Free energy of the hard-core lattice gas on a three-dimensional net with coordination 6 and 7

The infinite net has sites A, B and C in each cell (x,y,z). The bonds are A–A(0,0,1), A–B, A–B(0,−1,0), A–C, A–C(0,−1,0), B–B(0,1,0), B–B(0,0,1), B–C(−1,0,0), C–C(0,1,0), C–C(0,0,1) and their translates, where a bare letter means cell 0. Each site holds n = 0 or 1 particles. The Boltzmann weight has a factor (1 − nᵢnⱼ) for each bond and (1/3)^nᵢ for each site. Z sums these weights on a box of N sites with free boundaries. Bound p = lim (ln Z)/N, which is −βf per site.

Bounds are rounded outwards (lower ones down, upper ones up), and the gaps between them come from the printed numbers.

Label sublattices by y + z mod 2, and give the states 0, 1 independent probabilities (1, 0) on A, B₀ and C₁; (3/4, 1/4) on B₁ and C₀, which breaks no exclusion. By Gibbs–Bogoliubov, p is at least any state's entropy plus its mean log weight, here 0.1874 + (1/12) ln(1/3), so p ≥ 0.0958.

Order the sites by z, then y, then x, then letter, and write the weight as a product of one factor W per site, which depends on that site and on a few earlier ones, its shield. Summing over the last site turns its W into a number R(shield), and so on backwards, so each site multiplies Z by between min R and max R. Moving a positive factor from some sites in one W to their translates in another leaves p unchanged, and can make R more even. Each site is numbered 0, and its shield 1, 2, … is the first k of its list, but always includes those before the semicolon, with which it interacts.
A: C(0,−1,0), B(0,−1,0), A(0,0,−1); C(−1,0,0), C(0,0,−1), B(0,0,−1), A(0,1,−1), B(1,−1,0), C(0,1,−1), B(0,1,−1), B(1,0,−1), A(0,2,−1)
B: A, C(−1,0,0), B(0,−1,0), B(0,0,−1); B(0,1,−1), A(0,1,−1), C(0,−1,0), C(0,1,−1), A(0,2,−1), B(0,2,−1), C(0,0,−1), C(−1,1,−1)
C: A, C(0,−1,0), C(0,0,−1); B, B(1,−1,0), C(0,1,−1), A(0,1,−1), B(1,0,−1), B(1,1,−1), A(0,2,−1), C(1,−1,0), C(0,2,−1)
States that break an exclusion within the shield cannot occur, and are left out.

With nothing moved, only the sites that interact with site 0 matter.
A: W = (1 − n₀n₁)(1 − n₀n₂)(1 − n₀n₃) · (1/3)^n₀, so R(000) = 1 + 1/3 = 4/3, and otherwise R = 1.
B: With the exclusion already obeyed on 1–3, W = (1 − n₀n₁)(1 − n₀n₂)(1 − n₀n₃)(1 − n₀n₄) · (1/3)^n₀, so R(0000) = 1 + 1/3 = 4/3, and otherwise R = 1.
C: With the exclusion already obeyed on 1–2, W = (1 − n₀n₁)(1 − n₀n₂)(1 − n₀n₃) · (1/3)^n₀, so R(000) = 1 + 1/3 = 4/3, and otherwise R = 1.
Hence 1 × 1 × 1 ≤ e^(3p) ≤ 4/3 × 4/3 × 4/3, and 0.000 ≤ p ≤ 0.288.

At k = 3, move factors from 1 of B to 0 of A; 3 of B to 0 of B; 1 of C to 0 of A; 2 of C to 0 of C and 3 of C to 0 of C.
A: W = (1 − n₀n₁)(1 − n₀n₂)(1 − n₀n₃) · (1/3)^n₀ · (4/5)^n₀ · (6/7)^n₀, so R(000) = 1 + 8/35 = 43/35, and otherwise R = 1.
B: With the exclusion already obeyed on 1–3, W = (1 − n₀n₁)(1 − n₀n₂)(1 − n₀n₃)(1 − n₀n₄) · (1/3)^n₀ · (5/4)^(−n₀ + n₁ + n₃), so R(0000) = 1 + 4/15 = 19/15, R(0001) = R(0100) = R(0101) = 1, and otherwise R = 5/4.
C: With the exclusion already obeyed on 1–2, W = (1 − n₀n₁)(1 − n₀n₂)(1 − n₀n₃) · (1/3)^n₀ · (7/6)^(−2n₀ + n₁ + n₂ + n₃), so R(000) = 1 + 12/49 = 61/49, R(001) = R(010) = R(100) = 7/6, R(011) = R(101) = 49/36.
Hence 1 × 1 × 7/6 ≤ e^(3p) ≤ 43/35 × 19/15 × 49/36, and 0.051 ≤ p ≤ 0.251.

Next, arbitrary moved factors are optimized for each side separately, the lower one by a local search. The upper bound is then the Markov entropy decomposition, which replaces the entropy per site by that of a site given its shield. Gaps are relative to Δ ≈ 0.180, the midpoint of the best bounds.
k | shield states | p ≥ | p ≤ | gap/Δ | time
3 | 26 | 0.172 | 0.211 | 22% | 0.1 s
4 | 38 | 0.172 | 0.204 | 18% | 0.1 s
5 | 58 | 0.172 | 0.196 | 13% | 0.1 s
6 | 88 | 0.172 | 0.191 | 11% | 0.1 s
8 | 210 | 0.1743 | 0.1823 | 4.4% | 0.2 s
10 | 474 | 0.1753 | 0.1819 | 3.7% | 0.4 s
12 | 1,294 | 0.1778 | 0.1817 | 2.2% | 1 s

The Bethe approximation, 0.1808, is not excluded by the bounds. At k = 10, the upper bound is 0.288 with nothing moved, 0.2101 with one-site factors, 0.1830 with pairs and 0.1819 with triples, as with all factors.

The local distribution that attains the k = 12 upper bound has, uncertified, ⟨nᵢ⟩ = 0.118, against 0.083 in the product state. With the weight (1/3)^(nᵢ) changed to w^(nᵢ), w = 5/18 gives p ≤ 0.1610 and w = 2/5 gives p ≤ 0.2042. As p is convex in ln w, with slope ⟨nᵢ⟩, chords to p ≥ 0.1778 prove 0.092 ≤ ⟨nᵢ⟩ ≤ 0.145, averaged over sites. For the entropy s = p − ⟨nᵢ⟩ ln(1/3) that means 0.278 ≤ s ≤ 0.341, out of ln 2 = 0.693.